Magnetization steps of spins 3/2 on a hexagonal antiprism

All 12 sites have spin s = 3/2. H = Σ J Sᵢ·Sⱼ over 24 bonds:
J = 2 on 1–7, 1–8, 2–8, 2–9, 3–9, 3–10, 4–10, 4–11, 5–11, 5–12, 6–7, 6–12
J = 1 on 1–2, 1–6, 2–3, 3–4, 4–5, 5–6, 7–8, 7–12, 8–9, 9–10, 10–11, 11–12
Bound the lowest energy E(S) of each total spin. With M the total Sᶻ, which M are provably the ground state's in H − hM?

Bounds on E(S) are rounded outwards (lower ones down, upper ones up). Gaps, steps and percentages come from the printed numbers.

The polarized state has E(18) = 12×2.25 + 12×4.5 = 81. A magnon Σ uᵢS⁻ᵢ lowers this by ε if εuᵢ = Σⱼ J sⱼ(uᵢ − uⱼ). Here Σⱼ J sⱼ is 9 on every site, which leads to ε(ε − 15/2)²(ε − 12)³(ε − 27/2)²(ε² − 15ε + 117/4)² = 0. The largest ε is 13.5 (2-fold). With each spin split into 2s spins 1/2, magnons are bosons whose hard cores and SᶻSᶻ repulsion (J > 0) only raise the energy, so E(18 − k) ≥ 81 − 13.5k, and ε is the saturation field. A mode with this ε has u = 1 on {1,4,9,12} and −1 on {2,5,7,10}, and 0 elsewhere.

For S = 6, split H − 4.5M into solvable pieces and their symmetry images, whose minima add up to a lower bound. S(A) sums the spins on the sites A. M′ is a piece's own M:
  0.5 S(1,2,8)² − 1.5M′ is least at spin 1/2: 0.5×0.75 − 1.5×(1/2) = −0.375 [12 images]
Bonds in several pieces get their full J: 2×1 = 2 on 1–7 (and bonds equivalent by symmetry). The pieces' fields total 3×1.5 = 4.5 on every site. Subtract the squares' s(s+1) terms, 67.5. The sum is −12×0.375 − 67.5 = −72, so at M = S, E(S) ≥ −72 + 4.5S.

A moment bound minimizes ⟨H⟩ requiring only ⟨O†O⟩ ≥ 0 for spin polynomials O of a given degree (at degree 3, scalars and vectors on connected sites), and that S² acts as S(S+1) in the moments used. From degree 2 it also uses two facts about a sector's lowest state: ⟨[H, Sᵢ·Sⱼ×Sₖ]⟩ = 0, and ⟨[O, [H, O]]⟩ ≥ 0 for O = Σ c Sᵢ·Sⱼ. At S = 6 the sizes are 6 (<0.1 s), 126 (0.2 s) and 800 (1 s) moments. Certified bounds on E(S), with the pieces retuned for each S:
S | multiplets | magnons ≥ | pieces ≥ | degree 1 ≥ | degree 2 ≥ | degree 3 ≥ | trial ≤
17 | 11 | 67.50 | 67.50 | 47.24 | 66.93 | 67.46 | 67.50
16 | 66 | 54.00 | 54.00 | 34.49 | 53.62 | 54.22 | 54.46
15 | 286 | 40.50 | 40.50 | 22.49 | 41.05 | 41.75 | 42.08
14 | 989 | 27.00 | 27.00 | 11.24 | 29.23 | 30.01 | 30.33
13 | 2871 | 13.50 | 16.50 | 0.74 | 18.16 | 18.98 | 19.42
12 | 7216 | 0.00 | 6.00 | −9.01 | 7.85 | 8.67 | 9.18
11 | 16,016 | −13.50 | −4.50 | −18.01 | −1.71 | −0.90 | −0.33
10 | 31,812 | −27.00 | −15.00 | −26.26 | −10.51 | −9.74 | −9.12
9 | 57,068 | −40.50 | −22.50 | −33.76 | −18.54 | −17.84 | −17.16
8 | 93,016 | −54.00 | −30.00 | −40.51 | −25.81 | −25.18 | −24.50
7 | 138,216 | −67.50 | −37.50 | −46.51 | −32.30 | −31.75 | −31.14
6 | 187,396 | −81.00 | −45.00 | −51.76 | −37.99 | −37.46 | −37.11
5 | 231,308 | −94.50 | −49.50 | −56.26 | −42.83 | −42.18 | −41.31
4 | 258,192 | −108.00 | −54.00 | −60.01 | −46.80 | −46.05 | −45.08
3 | 256,816 | −121.50 | −58.50 | −63.01 | −49.93 | −49.13 | −48.21
2 | 220,286 | −135.00 | −63.00 | −65.26 | −52.23 | −51.43 | −50.72
1 | 149,226 | −148.50 | −63.00 | −66.76 | −53.74 | −52.94 | −52.20
0 | 52,844 | −162.00 | −63.00 | −67.51 | −54.46 | −53.64 | −52.99

Relative to the spectrum's width, about 81 + 52.99 = 133.99, the worst gaps to the trial energies are 81% for magnons (at S = 0), 9.2% for pieces (at S = 2), 15% for degree 1 (at S = 17), 1.3% for degree 2 (at S = 3) and 0.72% for degree 3 (at S = 4).

M = S is lowest wherever its trial energy − hS is below the lower bound − hS′ of every other spin S′. That proves these steps below saturation:
  M = 0 between h = 0 and −52.94 + 52.99 = 0.05
  M = 6 between h = −37.11 + 42.18 = 5.07 and −31.75 + 37.11 = 5.36
  M = 14 between h = 30.33 − 18.98 = 11.35 and 41.75 − 30.33 = 11.42
  M = 15 between h = 42.08 − 30.01 = 12.07 and 54.22 − 42.08 = 12.14
  M = 16 between h = 54.46 − 41.75 = 12.71 and 67.5 − 54.46 = 13.04
  M = 17 between h = 67.5 − 54.22 = 13.28 and 81 − 67.5 = 13.5
The widest of these, at 8/9 of the full M, spans 2.4% of the saturation field. The table leaves M = 1, 2, 3, 4, 5, 7, 8, 9, 10, 11, 12 and 13 undecided.